Blume–Capel model on the bcc lattice, with J₁, J₂, J₃, J₄, J₅ and D

The infinite bcc lattice consists of the integer points (x, y, z) with all three coordinates even or all odd, with metric R² = x² + y² + z². Each site has a spin S = 0 or ±1, and H = Σ J SᵢSⱼ + Σ D Sᵢ², counting each pair once, with couplings labelled by symmetry class.

class | R² | example | pairs per site
1 | 3 | (0,0,0) to (1,1,1) | 4
2 | 4 | (0,0,0) to (2,0,0) | 3
3 | 8 | (0,0,0) to (2,2,0) | 6
4 | 11 | (0,0,0) to (3,1,1) | 12
5 | 12 | (0,0,0) to (2,2,2) | 4

Bound the ground-state energy per site, E₀, for (J₁, J₂, J₃, J₄, J₅, D) = (4, 3, −1, −1, 1, −2), (−8, 3, 2, 1, −3, −2), (−4, 1, −3, −1, −1, 1) and (3, −1, 1, −2, 2, 6).

With spatial averages Q = ⟨S²⟩ and C = ⟨SᵢSⱼ⟩, the energy per site is E = 4J₁C₁ + 3J₂C₂ + 6J₃C₃ + 12J₄C₄ + 4J₅C₅ + DQ. An inequality that holds in every state of a small cluster can be averaged over all the cluster's symmetry images. That makes it a linear constraint on these moments in any configuration, periodic or not. Below, a, b, c, … are the values on a cluster's sites, in order, and brackets give the classes of their pairs. Each step adds a constraint that the last optimum violates, and minimizes E again. The steps were picked from a wider search, with the final certificate known.

For (4, 3, −1, −1, 1, −2), E = −2Q + 16C₁ + 9C₂ − 6C₃ − 12C₄ + 4C₅. Term by term, E ≥ −49 at the moments (Q, C₁, C₂, C₃, C₄, C₅) = (1, −1, −1, 1, 1, −1).
On the triangle a (0,0,0), b (0,2,0), c (3,1,1) [ab in class 2; ac, bc in 4], the integer N = a+b−2c has ⟨N⟩ = 0 and ⟨N²⟩ = 6Q + 2C₂ − 8C₄, so N(N−1) ≥ 0 gives L₁ = 3Q + C₂ − 4C₄ ≥ 0. It was −2 at the last optimum; now linear programming gives E ≥ −43 at (1, −1, −1, 1, 1/2, −1).
On the right triangle a (−2,0,0), b (0,2,0), c (1,1,1) [bc in 1; ab in 3; ac in 4], (b+c−2a)(b+c−2a−1) ≥ 0 gives L₂ = 3Q + C₁ − 2C₃ − 2C₄ ≥ 0. It was −1; now E ≥ −40 at (1, −1, −1, 1/2, 1/2, −1).
On (0,0,0), (2,0,0), (1,1,1) [ac, bc in 1; ab in 2], ab + ac + bc ≥ −1 in all 3³ states, so L₃ = 1 + 2C₁ + C₂ ≥ 0. It was −2; now E ≥ −27 at (1, 0, −1, 1, 1/2, −1).
On the sites of L₂, −ab − ac + bc ≥ −1 in all 3³ states, so L₄ = 1 + C₁ − C₃ − C₄ ≥ 0. It was −1/2; now E ≥ −24 at (1, 0, −1, 1/2, 1/2, −1).
On (1,3,−1), (0,0,0), (3,1,1) [ab, bc in 4; ac in 5], a² + c² − ab + 2ac − bc ≥ 0 in all 3³ states, so L₅ = Q − C₄ + C₅ ≥ 0. It was −1/2; now E ≥ −22 at (1, 0, −1, 1/2, 1/2, −1/2).
On (0,0,0), (2,0,0), (0,2,0) [ab, ac in 2; bc in 3], ab + ac + bc ≥ −1 in all 3³ states, so L₆ = 1 + 2C₂ + C₃ ≥ 0. It was −1/2; now E ≥ −21 at (1, 0, −1, 1, 0, −1).
The certificate is E + 21 = 4L₃ + 8L₄ + 4L₅ + 2L₆ + 6(1 − Q) + (1 + C₂), in which no term is negative. From above, a search of periodic cells suggests S = −1 where x + y + z ≡ 0, 1 mod 4; otherwise S = +1 (4-site cell). Per cell SᵢSⱼ sums to 0 over 16, −12 over 12, 24 over 24, 0 over 48 and −16 over 16 pairs, which matches the optimum, so E₀ = −21.
Relative to the ordering energy (a uniformly random configuration’s energy minus this one’s), −4/3 + 21 = 59/3, the gap went 142%, 112%, 97%, 31%, 15%, 5.1%, 0, and dropping one constraint reopens it to 28% (L₃), 20% (L₄), 10% (L₅) or 5.1% (L₆). For general couplings the multipliers are 2J₁ + 6J₄ + 2J₅ on L₃, −12J₄ − 4J₅ on L₄, 4J₅ on L₅, 6J₃ − 12J₄ − 4J₅ on L₆, 4J₅ − D on (1 − Q) and 3J₂ + 18J₄ + 6J₅ − 2J₁ − 12J₃ on (1 + C₂). Varying J₅ alone, the proof holds for 5/6 ≤ J₅ ≤ 3/2.

For (−8, 3, 2, 1, −3, −2), E = −2Q − 32C₁ + 9C₂ + 12C₃ + 12C₄ − 12C₅. With L₁ to L₆, E ≥ −70 at (1, 1, 0, −1, −1, 1).
On (0,0,0), (2,2,0), (1,1,1) [ac, bc in 1; ab in 3], (2c−a−b)(2c−a−b−1) ≥ 0 gives L₇ = 3Q − 4C₁ + C₃ ≥ 0. It was −2; now E ≥ −55 at (1, 1, −1, 1, −1, 1).
On (−2,0,0), (1,1,1), (0,2,2) [bc in 1; ab in 4; ac in 5], (2c−a−b)(2c−a−b−1) ≥ 0 gives L₈ = 3Q − 2C₁ + C₄ − 2C₅ ≥ 0. It was −2; now E ≥ −48 at (1, 1/2, 0, −1, −1, 1/2).
On the sites of L₈, ab − ac − bc ≥ −1 in all 3³ states, so L₉ = 1 − C₁ + C₄ − C₅ ≥ 0. It was −1; now E ≥ −36 at (1, 1/2, 0, −1, −1, −1/2).
On the sites of L₇, ab − ac − bc ≥ −1 in all 3³ states, so L₁₀ = 1 − 2C₁ + C₃ ≥ 0. It was −1; now E ≥ −31 at (1, 1, −1, 1, −1, −1).
On the sites of L₃, ab − ac − bc ≥ −1 in all 3³ states, so L₁₁ = 1 − 2C₁ + C₂ ≥ 0. It was −2; now E ≥ −83/3 at (1, 1/3, −1/3, −1/3, −1, −1/3).
On the centred tetrahedron a (0,0,0), b (2,2,0), c (1,1,1), d (2,0,2), e (0,2,2), add these lines, whose means follow the arrows:
  −(ac + bc + cd + ce) → −4C₁
  ab + ad + ae + bd + be + de → 6C₃
Over 3⁵ states the least sum is −2, so L₁₂ = 1 − 2C₁ + 3C₃ ≥ 0. It was −2/3; now E ≥ −177/7 at (1, 2/7, −3/7, −1/7, −1, −2/7).
On a (−1,−1,−1), b (2,0,0), c (0,2,0), d (1,1,1), e (0,0,2), add:
  −(bd + cd + de) → −3C₁
  bc + be + ce → 3C₃
  ab + ac + ae → 3C₄
  −ad → −C₅
Over 3⁵ states the least sum is −2, so L₁₃ = 2 − 3C₁ + 3C₃ + 3C₄ − C₅ ≥ 0. It was −2, but (1, 2/7, −3/7, −1/7, 0, 5/7) still reaches −177/7.
On a (1,1,−1), b (0,0,0), c (2,0,0), d (0,2,0), e (1,−1,1), f (−1,1,1), g (1,1,1), k (0,0,2), l (2,2,2) [ab, ac, ad, be, bf, bg, ce, cg, df, dg, ek, fk, gk, gl in 1; ag, bc, bd, bk, eg, fg in 2; ae, af, cd, ck, cl, dk, dl, ef, kl in 3; ak, al, cf, de, el, fl in 4; bl in 5], N = a−2b−c−d+e+f+g−k+l has ⟨N⟩ = 0 and ⟨N²⟩ = 12Q − 32C₁ + 18C₂ + 6C₃ − 4C₅, so N(N−1) ≥ 0 gives L₁₄ = 6Q − 16C₁ + 9C₂ + 3C₃ − 2C₅ ≥ 0. It was −30/7; now E ≥ −21 at (1, 1/2, 1/3, 0, 0, 1/2).
The certificate is E + 21 = 9L₉ + 2L₁₂ + L₁₃ + L₁₄ + 8(1 − Q). Take S = −1 where x − z ≡ 0 mod 4; otherwise S = +1 (2-site cell). Per cell SᵢSⱼ sums to 0 over 8, −2 over 6, −4 over 12, 0 over 24 and 8 over 8 pairs, and the moments are (1, 0, −1/3, −1/3, 0, 1), so E₀ = −21.
Relative to the ordering energy, −4/3 + 21 = 59/3, the gap went 249%, 173%, 137%, 76%, 51%, 34%, 22%, 22%, 0, and dropping one constraint reopens it to 18% (L₉), 6.8% (L₁₂), 10% (L₁₃) or 22% (L₁₄). The simpler choice of S = +1 everywhere has moments (1, 1, 1, 1, 1, 1), so the certificate's nonzero terms are L₁₂ = 2 and L₁₃ = 4, and it lies 2·2 + 4 = 8 above the lower bound.

For (−4, 1, −3, −1, −1, 1), E = Q − 16C₁ + 3C₂ − 18C₃ − 12C₄ − 4C₅. With L₁ to L₁₄, E ≥ −46 at (1, 1, 1, 1, 1, 1).
The certificate is E + 46 = (1/3)L₁ + (8/3)L₁₁ + (32/3)(1 − C₁) + 18(1 − C₃) + (32/3)(1 − C₄) + 4(1 − C₅). Take S = +1 everywhere. Per cell SᵢSⱼ sums to 4 over 4, 3 over 3, 6 over 6, 12 over 12 and 4 over 4 pairs, which matches the optimum, so E₀ = −46.
For general couplings the multipliers are D/3 on L₁, (9J₂ − D)/3 on L₁₁, (2D − 12J₁ − 18J₂)/3 on (1 − C₁), −6J₃ on (1 − C₃), (−36J₄ − 4D)/3 on (1 − C₄) and −4J₅ on (1 − C₅). Varying J₄ alone, the proof holds for J₄ ≤ −1/9.

For (3, −1, 1, −2, 2, 6), E = 6Q + 12C₁ − 3C₂ + 6C₃ − 24C₄ + 8C₅. With L₁ to L₁₄, E ≥ −39 at (1, −1, 1, −1, 1, 0).
On (0,0,0), (1,1,1), (2,2,2) [ab, bc in 1; ac in 5], ab + ac + bc ≥ −1 in all 3³ states, so L₁₅ = 1 + 2C₁ + C₅ ≥ 0. It was −1; now E ≥ −31 at (1, −1, 1, −1, 1, 1).
On a (0,0,−2), b (0,−2,0), c (−2,0,0), d (0,0,0), e (1,1,1), add:
  de → C₁
  −(ad + bd + cd) → −3C₂
  ab + ac + bc → 3C₃
  −(ae + be + ce) → −3C₄
Over 3⁵ states the least sum is −2, so L₁₆ = 2 + C₁ − 3C₂ + 3C₃ − 3C₄ ≥ 0. It was −8; now E ≥ −171/10 at (1, −7/20, −1/5, −1/20, 7/10, −3/10).
On a (1,1,−1), b (2,0,0), c (0,2,0), d (−1,−1,1), e (1,1,1), f (3,3,1), g (2,0,2), k (0,2,2), l (1,1,3), add:
  4e² + 2(b² + c² + d² + f² + g² + k²) → 16Q
  6(be + ce + eg + ek) − (ab + ac + gl + kl) → 20C₁
  4(bg + ck) − 2(ae + el) → 4C₂
  5(bc + gk) − 4(de + ef) → 2C₃
  −2(ag + ak + bl + cl) − 3(bd + bf + cd + cf + dg + dk + fg + fk) → −32C₄
  4(bk + cg) + ad + af + dl + fl → 12C₅
Over 3⁹ states the least sum is −2, so L₁₇ = 1 + 8Q + 10C₁ + 2C₂ + C₃ − 16C₄ + 6C₅ ≥ 0. It was −159/20; now E ≥ −281/31 at (1, 13/31, 15/31, 17/31, 27/31, −4/31).
On the sites of L₁₇, add:
  4(be + ce + eg + ek) − 2(ab + ac + gl + kl) → 8C₁
  4(bg + ck) − 2(ae + el) → 4C₂
  4(bc + gk) − 2(de + ef) → 4C₃
  −2(ag + ak + bd + bf + bl + cd + cf + cl + dg + dk + fg + fk) → −24C₄
  4(bk + cg) + ad + af + dl + fl → 12C₅
Over 3⁹ states the least sum is −12, so L₁₈ = 3 + 2C₁ + C₂ + C₃ − 6C₄ + 3C₅ ≥ 0. It was −23/31; now E ≥ −2343/271 at (266/271, −47/271, 211/271, 135/271, 89/271, −177/271).
On the sites of L₁₇, add:
  2(be + ce + eg + ek) → 8C₁
  −2(ae + el) → −4C₂
  2(bc + gk) − 2(de + ef) → 0, in class 3
  −(bd + bf + cd + cf + dg + dk + fg + fk) − 2(ag + ak + bl + cl) → −16C₄
  ad + af + dl + fl → 4C₅
Over 3⁹ states the least sum is −8, so L₁₉ = 2 + 2C₁ − C₂ − 4C₄ + C₅ ≥ 0. It was −296/271; now E ≥ −509/65 at (32/39, −11/65, 71/195, −17/195, 31/195, −43/65).
On a cluster of 9 sites, optimized weights (not listed), checked on all 3⁹ states, give L₂₀ = 2 + 30Q + 16C₁ − 5C₂ − 3C₃ − 60C₄ + 26C₅ ≥ 0. It was −856/195; now E ≥ −14997/1937 at (1732/1937, −499/1937, 477/1937, −283/1937, 365/1937, −939/1937).
The certificate is E + 14997/1937 = (529/1937)L₁₅ + (2923/1937)L₁₆ + (201/298)L₁₇ + (3327/3874)L₁₈ + (2247/3874)L₁₉ + (3/149)L₂₀. Take S = 0 where z ≡ 0, 5 mod 10; S = −1 for 1, 4, 7, 8; otherwise S = +1 (10-site cell). Per cell SᵢSⱼ sums to −8 over 40, 10 over 30, −8 over 60, 8 over 120 and −24 over 40 pairs, and the moments are (4/5, −1/5, 1/3, −2/15, 1/15, −3/5), so −14997/1937 ≤ E₀ ≤ −29/5. The gap, (2923/1937)·(1/5) + (201/298)·(19/15) + (3327/3874)·(3/5) + (2247/3874)·(2/5) + (3/149)·(29/15) = 18812/9685, comes from L₁₆ = 1/5, L₁₇ = 19/15, L₁₈ = 3/5, L₁₉ = 2/5 and L₂₀ = 29/15. The search did not close it.
Relative to the ordering energy, 4 + 29/5 = 49/5, the gap went 339%, 257%, 115%, 33%, 29%, 21%, 20%, and dropping one constraint widens it to 22% (L₁₅), 58% (L₁₆), 42% (L₁₇), 27% (L₁₈), 22% (L₁₉) or 21% (L₂₀). The simpler choice of S = 0 where z ≡ 0 mod 7; S = −1 for 2, 3, 6; otherwise S = +1 (7-site cell) has moments (6/7, −1/7, 1/3, −4/21, 1/21, −5/7), so the certificate's nonzero terms are L₁₆ = 1/7, L₁₇ = 13/7, L₁₈ = 3/7, L₁₉ = 10/21 and L₂₀ = 61/21, and it lies (2923/1937)·(1/7) + (201/298)·(13/7) + (3327/3874)·(3/7) + (2247/3874)·(10/21) + (3/149)·(61/21) = 29436/13559 above the lower bound.

The searches whose results were kept took 1 s.